Lower bounds from smaller clusters, for a biexciton with hole masses 10 and 5 and electron masses 3 and 1 in a plane

Four point charges move in a continuous plane, with H = Σ pᵢ²/2mᵢ + Σᵢ<ⱼ qᵢqⱼ/rᵢⱼ and ħ = 1. Particles 1 to 4 have charges +1, +1, −1, −1 and masses 10, 5, 3, 1. E is the bottom of the spectrum, at zero total momentum. Labels such as 13 name groups of particles. Bound E by splitting H.

Bounds are rounded outwards (lower ones down, upper ones up), with each ν in the sums over pairs rounded down. Gaps, and percentages of them, come from the printed numbers.

If H is split into pieces, E is at least the sum of their ground energies. An attraction −g/r with kinetic energy νk²/2, where the momentum k is conjugate to the separation, has the ground energy −2g²/ν. An isolated pair has ν = 1/mᵢ + 1/mⱼ:
attracting pairs | g | ν | energy alone
13 | 1 | 13/30 | −60/13
14 | 1 | 1.1 | −20/11
23 | 1 | 8/15 | −3.75
24 | 1 | 1.2 | −5/3

Drop the repulsions (12, 34) and divide each particle's kinetic energy equally among its attractions. Rounded down, the pairs get ν₁₃ = 0.2166; ν₁₄ = 0.55; ν₂₃ = 4/15; ν₂₄ = 0.6, so E ≥ −2[1/0.2166 + 1/0.55 + 1/(4/15) + 1/0.6] ≥ −23.704. Better, particle 1 gives all to 13; 2 gives all to 23; 3 gives 0.65 to 13 and 0.35 to 23; 4 gives 0.5 to 14 and 0.5 to 24. Then ν₁₃ = ν₂₃ = 0.3166; ν₁₄ = ν₂₄ = 0.5, and E ≥ −2[2 × 1/0.3166 + 2 × 1/0.5] ≥ −20.635.

At zero total momentum p₁ can be eliminated, and any combination Σcₙpₙ with cⱼ − cᵢ = 1 (and c₁ = 0) is conjugate to the separation of i and j. A semidefinite program picks
k₁₃ = 0.49p₂ + p₃ + 0.29p₄, ν₁₃ = 0.362
k₁₄ = 0.17p₂ + 0.09p₃ + p₄, ν₁₄ = 0.645
k₂₃ = −0.62p₂ + 0.38p₃ − 0.2p₄, ν₂₃ = 0.415
k₂₄ = −0.22p₂ − 0.06p₃ + 0.78p₄, ν₂₄ = 0.665
To three decimals, Σνk² is 0.297p₂² + 0.43p₃² + 1.097p₄² + 0.197p₂·p₃ + 0.197p₂·p₄ + 0.201p₃·p₄, and twice the kinetic energy is 0.3p₂² + 0.433p₃² + 1.1p₄² + 0.2p₂·p₃ + 0.2p₂·p₄ + 0.2p₃·p₄. Unrounded, the latter minus the former is positive semidefinite. So E ≥ −2[1/0.362 + 1/0.645 + 1/0.415 + 1/0.665] ≥ −16.453.

A triple can also keep part of a repulsion. Each takes a positive part of the kinetic form, which fixes its three ν (rounded here, with their shares of the isolated values; the rest of each is spent in triples that lack that pair). Its energy is at least inf (hφ)/φ for its Hamiltonian h and any φ > 0 (Barta). Here log φ is a polynomial of 255 terms in compactified distances, and Bernstein expansions verify the infimum. With optimized shares:
134: potential −0.36/r₁₃ − 0.64/r₁₄ + 0.58/r₃₄, with ν₁₃ = 0.1480 (34%), ν₁₄ = 0.4279 (39%), ν₃₄ = 0.2348 (18%). Its pair 14 alone would have −1.914, and the triple is above −1.9440.
234: potential −0.27/r₂₃ − 0.59/r₂₄ + 0.42/r₃₄, with ν₂₃ = 0.1420 (27%), ν₂₄ = 0.4917 (41%), ν₃₄ = 0.1797 (13%). Its pair 24 alone would have −1.416, and the triple is above −1.4374.
123: potential −0.64/r₁₃ − 0.73/r₂₃ + 0.83/r₁₂, with ν₁₃ = 0.2796 (65%), ν₂₃ = 0.3687 (69%), ν₁₂ = 0.0672 (22%). Its pair 13 alone would have −2.930, and the triple is above −3.1805.
124: potential −0.36/r₁₄ − 0.41/r₂₄ + 0.17/r₁₂, with ν₁₄ = 0.4874 (44%), ν₂₄ = 0.5149 (43%), ν₁₂ = 0.0140 (4.7%). Its pair 24 alone would have −0.6529, and the triple is above −1.2159, by a smaller φ of 71 terms.
So E ≥ −1.9440 − 1.4374 − 3.1805 − 1.2159 ≥ −7.778.

From above, 200 correlated Gaussians give E ≤ −6.687, in ball arithmetic. Relative to that energy:
pieces | E ≥ | gap | seconds
pairs, equal shares | −23.704 | 254% | –
pairs, tuned shares | −20.635 | 209% | –
pairs, mixed momenta | −16.453 | 146% | 0.04
triples | −7.778 | 16% | 300
Thus −7.778 ≤ E ≤ −6.687, from the row for triples. Triples close 89% of the gap that pairs leave.

The rest is uncertified. The triples' own trial energies add up to −7.627, so up to about 14% of their gap comes from bounding them, and the rest from the splitting. With the repulsions dropped, the best triples would give about −15.6. In the Gaussian state the repulsion is 2.73 (12) and 2.24 (34), or 51% of the pairs' gap of 9.766. Each triple's mean in that state exceeds its bound. The last column is the loss, relative to |E|, of the best splitting without that triple and its copies.
triple | mean | excess, over all copies | loss without it
134 | −1.5954 | 0.3486 | 12%
234 | −1.1186 | 0.3188 | 8.6%
123 | −2.9839 | 0.1966 | 42%
124 | −0.9894 | 0.2265 | 3.3%

The relaxations' optimal ⟨1/r⟩, beside the Gaussian state's:
pairs | coupling | pairs' optimum | triples' optimum | Gaussians
12 | +1 | dropped | 2.4 | 2.73
13 | −1 | 11.0 | 7.1 | 7.73
14 | −1 | 6.20 | 3.5 | 2.80
23 | −1 | 9.64 | 5.1 | 4.66
24 | −1 | 6.02 | 3.6 | 3.14
34 | +1 | dropped | 1.6 | 2.24